Heat-bath dynamics of sequences of 4 letters with forbidden neighbours

Each site of an infinite chain holds one of a, b, c, d. There may be no string bb, bd, ca, cc or da. All allowed configurations have equal weight. At rate 1 each site is redrawn given all the others. Bound the generator's gap Δ in equilibrium.

All bounds are rounded outwards (lower ones down, upper ones up). The percentage width comes from the printed bounds.

Minus the generator is H = Σhᵢ, with projectors hᵢ = 1 − (conditional average over site i). In each context, with a dot for that site, the odds of a:b:c:d are
1:1:0:0 in a·a
1:0:1:1 in a·b a·d
1:1:0:1 in a·c
1:0:1:0 in b·b b·d
0:1:0:1 in c·c d·c
0:0:1:1 in d·b d·d
Elsewhere its value is forced.
The moves connect all fillings of 4 or more sites, so only constants are invariant.

Path coupling gives Δ ≥ κ if a one-site difference between two copies always heals faster, by κ, than it spreads. The same update rule extends to forbidden configurations, so the copies may pass through those. The difference heals at rate 1, and spreads at the total variation by which it shifts a neighbour's law. When the site beyond is a, b, c, d, that is:
difference | left | right | worst total
a/b | 2/3, 1/2, 1, 1 | 1/2, 1/3, 2/3, 1/3 | 5/3
a/c | 1/3, 0, 1/2, 1/2 | 1/2, 2/3, 1/3, 2/3 | 7/6
a/d | 2/3, 1/2, 1, 1 | 1/2, 1/3, 1/3, 1/3 | 3/2
b/c | 1/3, 1/2, 1/2, 1/2 | 1, 1, 1, 1 | 3/2
b/d | 0, 0, 0, 0 | 1, 1/2, 1, 1/2 | 1
c/d | 1/3, 1/2, 1/2, 1/2 | 0, 1/2, 0, 1/2 | 1
So κ = 1 − 5/3 = −2/3, which fails.

H² is H plus anticommutators, and only nearby ones can be negative. They obey {hᵢ,hⱼ} ≥ −c(hᵢ + hⱼ), with c the largest canonical correlation below 1 between the two sites, given the rest. The leading cases, one for each nonzero value:
context | joint weights | c²
a··a | [[1,1,0,0], [1,0,0,0], [0,1,0,0], [0,1,0,0]] | 7/12
a··b | [[1,0,1,1], [1,0,1,0], [0,0,0,1], [0,0,1,1]] | 36x² − 17x + 1 = 0, x = (17 + √145)/72
a··c | [[1,1,0,1], [1,0,0,0], [0,1,0,1], [0,1,0,1]] | 5/9
b··a | [[1,1,0,0], [0,0,0,0], [0,1,0,0], [0,0,0,0]] | 1²/(2·1·1·2) = 1/4
b··b | [[1,0,1,1], [0,0,0,0], [0,0,0,1], [0,0,0,0]] | 1/3
b··c | [[1,1,0,1], [0,0,0,0], [0,1,0,1], [0,0,0,0]] | 1/6
c··b | [[0,0,0,0], [1,0,1,0], [0,0,0,0], [0,0,1,1]] | 1/2
d··b | [[0,0,0,0], [1,0,1,0], [0,0,0,1], [0,0,1,1]] | 16x² − 12x + 1 = 0, x = (3 + √5)/8
So c ≤ 0.81: H² ≥ (1 − 2c)H has coefficient −0.62 and fails.

The transfer matrix on a, b, c, d is [[1,1,1,1], [1,0,1,0], [0,1,0,1], [0,1,1,1]]. From (x + 1)x(x² − 3x + 1) = 0 its top eigenvalue is (3 + √5)/2, with left vector (1, 1.618, 1.618, 1.618) and right (1, 0.5528, 0.4472, 0.6180). Unrounded, these give P(aa) = 0.1056, P(ab) = 0.0584, P(ac) = 0.0472, P(ad) = 0.0652, P(ba) = 0.1708, P(bc) = 0.0764, P(cb) = 0.0944, P(cd) = 0.1056, P(db) = 0.0944, P(dc) = 0.0764, P(dd) = 0.1056.

Upper bounds. A test function Σₓe^(ikx)uₓ gives Δ ≤ f/S, its Dirichlet form over its variance, per site. Below, [w] is 1 where the string w occurs and 0 elsewhere. For u = [b] − [c] at k = π, f sums probability × rate × |change|² over one direction of each move that contributes: a(b→a)a 0.0403 × 1/2 × 1; a(b→a)c 0.0180 × 1/3 × 1; a(c→a) 0.0472 × 1/3 × 1; a(d→b)c 0.0180 × 1/3 × 1; a(d→c)b 0.0223 × 1/3 × 1; a(d→c)d 0.0249 × 1/3 × 1; b(c→a) 0.0764 × 1/2 × 1; c(d→b)c 0.0292 × 1/2 × 1; d(d→b)c 0.0292 × 1/2 × 1; d(d→c)b 0.0361 × 1/2 × 1; d(d→c)d 0.0403 × 1/2 × 1. S is the Fourier sum of the covariances at all distances, and both come from unrounded values. The best few distinct bounds from each length of string, with k the best multiple of π/2 or π/3 for each u:
u | mean | covariance at distance 0, 1, … | k | S | f | Δ ≤
[b] | 0.247 | 0.186, −0.0611, 0.0110 | π | 0.349 | 0.0614 | 0.176
[a] − [b] | 0.0292 | 0.523, −0.124, 0.0198 | π | 0.8472 | 0.2156 | 0.255
[a] − [d] | 0 | 0.553, 0.146, 0.0213 | 0 | 0.894 | 0.256 | 0.287
[b] − [c] | 0.0472 | 0.445, −0.173, 0.0630 | π | 0.996 | 0.169 | 0.170
[ba] | 0.171 | 0.142, −0.0292, −0.00426 | π | 0.1926 | 0.05836 | 0.304
[db] | 0.0944 | 0.0855, −0.00892, −0.00892 | 2π/3 | 0.1069 | 0.04748 | 0.445
Optimizing u on 2, 3, 4, 5 sites (7, 18, 47, 123 parameters, 0.1 s) gives Δ ≤ 0.0772, 0.0564, 0.0532, 0.0527 at k = π.

Lower bounds. Let εₘ be the least nonzero level of m consecutive terms with the worst fixed boundary. Terms more than 1 apart commute, so their products are ≥ 0, and ‖h‖ ≤ 1. Squaring the block and adding its translates, as Knabe did, then gives Δ ≥ (mεₘ − 1)/(m − 1), which no length below makes positive. A semidefinite program also finds a γ for which H² − γH splits into positive m-term pieces and positive distant products, so Δ ≥ γ.
m | largest matrix | εₘ ≥ | that boundary | unknowns in the program | γ | seconds
2 | 8 | 0.1909 | d…b | 16 | fails (≈ −0.29) | 0.04
3 | 21 | 0.0522 | d…b | 159 | fails (≈ −0.025) | 0.1
4 | 55 | 0.0170 | d…a | 1262 | 0.0271 | 1
5 | 144 | 0.0259 | d…a | – | not run | 0.09
6 | 377 | 0.0304 | d…a | – | not run | 0.7

So 0.0271 ≤ Δ ≤ 0.0527, a width of 49% of the upper bound.